Zero-point energy of ⁶⁹Ga¹²C from local energies

The ⁴Σ⁻ state of ⁶⁹Ga¹²C, not rotating and with electron spin ignored, is modelled in cm⁻¹ on the whole line by

H = −3.233 d²/dx² + V, V = 24150y² − 1000y³ + 2500y⁴, y = 1 − e⁻ˣ < 1.

Here x = 1.4(r − 2.004) for a bond length r in Å, and the reduced mass 10.221 u gives the kinetic coefficient K = 3.233. V was fitted to CCSD(T)/def2-TZVPP energies from 1.75 to 2.49 Å (rms error 3 cm⁻¹ about its unrounded minimum) and made to keep a single well outside that range; the rounded numbers define H.

Enclose the lowest eigenvalue E₀, and test the spectroscopic formulas for ⁶⁹Ga¹²C against it. All claims are about this model, not about experiment.

Bounds, including any figure marked "at least", are rounded outwards (lower ones down, upper ones up). Slacks and percentages come from the printed numbers.

Expanding, V = 24150(x² − 1.041x³ + 0.749x⁴ + …). Perturbation theory then gives levels Y₀₀ + ωₑ(v + ½) − ωₑxₑ(v + ½)², with ωₑ = 2√(3.233·24150) = 558.84506, ωₑxₑ = 2.94218 and Dunham's constant Y₀₀ = 0.14103.

A Morse curve D(y − η)² has levels (2v + 1)√(KD)(1 − η) − K(v + ½)². With D = 24073 and η = 9.6×10⁻⁵, V minus that curve is about −0.0002219 + 4.622y + 77y² − 1000y³ + 2500y⁴, which is at least −0.054 (lowest at y = −0.021). So

E₀ ≥ √(3.233·24073)·0.999904 − 3.233/4 − 0.054 ≥ 278.08.

For A = d/dx + W(y), H = K A†A + U with U = V − KW² + K(1 − y)dW/dy, so E₀ ≥ min U. A linear W repeats the Morse comparison. A term wy² in W would cancel the −1000y³ at w ≈ −1.79, and keeps U bounded below for |w| < √(2500/3.233) = 27.8. Take

W = −0.5206 + 86.49y − 1.78y²,
U ≈ 278.746 + 0.01095y − 29y² − 4.545y³ + 2490y⁴.

U has minima 278.663 at y = −0.076 and 278.660 at y = 0.077, so E₀ ≥ 278.66. That removes 78% of the Morse bound's slack. It is still 0.17 under the best upper bound below, 278.8263509. In an uncertified grid solution the discarded K⟨A†A⟩ accounts for 0.00027 cm⁻¹, and the rest is the mean of U above the bound.

From above, take φ = exp(−86.07x − 86.6e⁻ˣ). Integrating by parts, 173.2⟨yⁿ⁺¹⟩ = (1.06 − n)⟨yⁿ⟩ + n⟨yⁿ⁻¹⟩, so ⟨y⟩ = 0.006120, ⟨y²⟩ = 0.00577579218, ⟨y³⟩ = 3.9324×10⁻⁵ and ⟨y⁴⟩ = 9.96021×10⁻⁵. The kinetic energy is 3.233·86.07/2, and

E₀ ≤ ⟨H⟩ ≈ 139.132155 + 139.485381 − 0.039324 + 0.249005, at most 278.82722.

The local energy Hφ/φ ≈ 279.07 + 16.8y − 96.08y² − 1000y³ + 2500y⁴ has variance σ² = 1.6069. Also V ≥ 24100(y − 0.0002)² − 1, which puts E₁ above 828.9. Temple's inequality, E₀ ≥ ⟨H⟩ − σ²/(E₁ − ⟨H⟩), then lowers ⟨H⟩ by 1.6069/(828.9 − 278.82722) ≈ 0.002921, to E₀ ≥ 278.82429.

Now multiply φ by a polynomial F(y). Any positive ψ gives Barta's bound E₀ ≥ min Hψ/ψ, which is the factorization with W = −ψ′/ψ; a linear program chooses F for it. Temple's bound uses the F of lowest energy (Ritz's). Each slack is the distance below 278.8263509, relative to the anharmonic shift |E₀ − ωₑ/2| = 0.596.

degree ≤ | Barta | slack | Temple | slack | Ritz (upper) | time
0 | 267.77 | 1860% | 278.82429 | 0.35% | 278.82722 | 200 ms
2 | 277.80 | 172% | 278.8243 | 0.34% | 278.82721 | 400 ms
4 | 278.69 | 23% | 278.8263477 | 0.00054% | 278.8263516 | 500 ms
6 | 278.8249 | 0.24% | 278.8263508 | 1.7×10⁻⁵% | 278.8263509 | 800 ms
8 | 278.82624 | 0.019% | 278.8263508 | 1.7×10⁻⁵% | 278.8263509 | 1.2 s

Barta's certificate for degree ≤ 4 is F = 1 − 0.0093y + 0.05y² + 0.633y³ + 0.25y⁴. Its local energy dips to 278.694 at y = −0.073 and 278.694 at y = 0.071, while φ has an rms width of 0.076 in y. Sturm's theorem shows that neither F nor (H − 278.69)(Fφ)/φ has a root with y ≤ 1.

Barta's bound passes Temple's for φ alone at degree 6. For ⁶⁹Ga¹²C the best enclosure is 278.8263508 ≤ E₀ ≤ 278.8263509 cm⁻¹. Hence ωₑ/2 = 279.423 is too high by at least 0.59, ωₑ/2 − ωₑxₑ/4 = 278.687 is too low by at least 0.13 and ωₑ/2 − ωₑxₑ/4 + Y₀₀ = 278.82802 is too high by at least 0.0016.

Gaps and ratios use the printed bounds unless stated. Intermediate decimals and uncertified values are each rounded from full precision, but the tested formulas use the printed constants. The final lower bound is the table's at degree 6, and the worked certificates are lower rungs.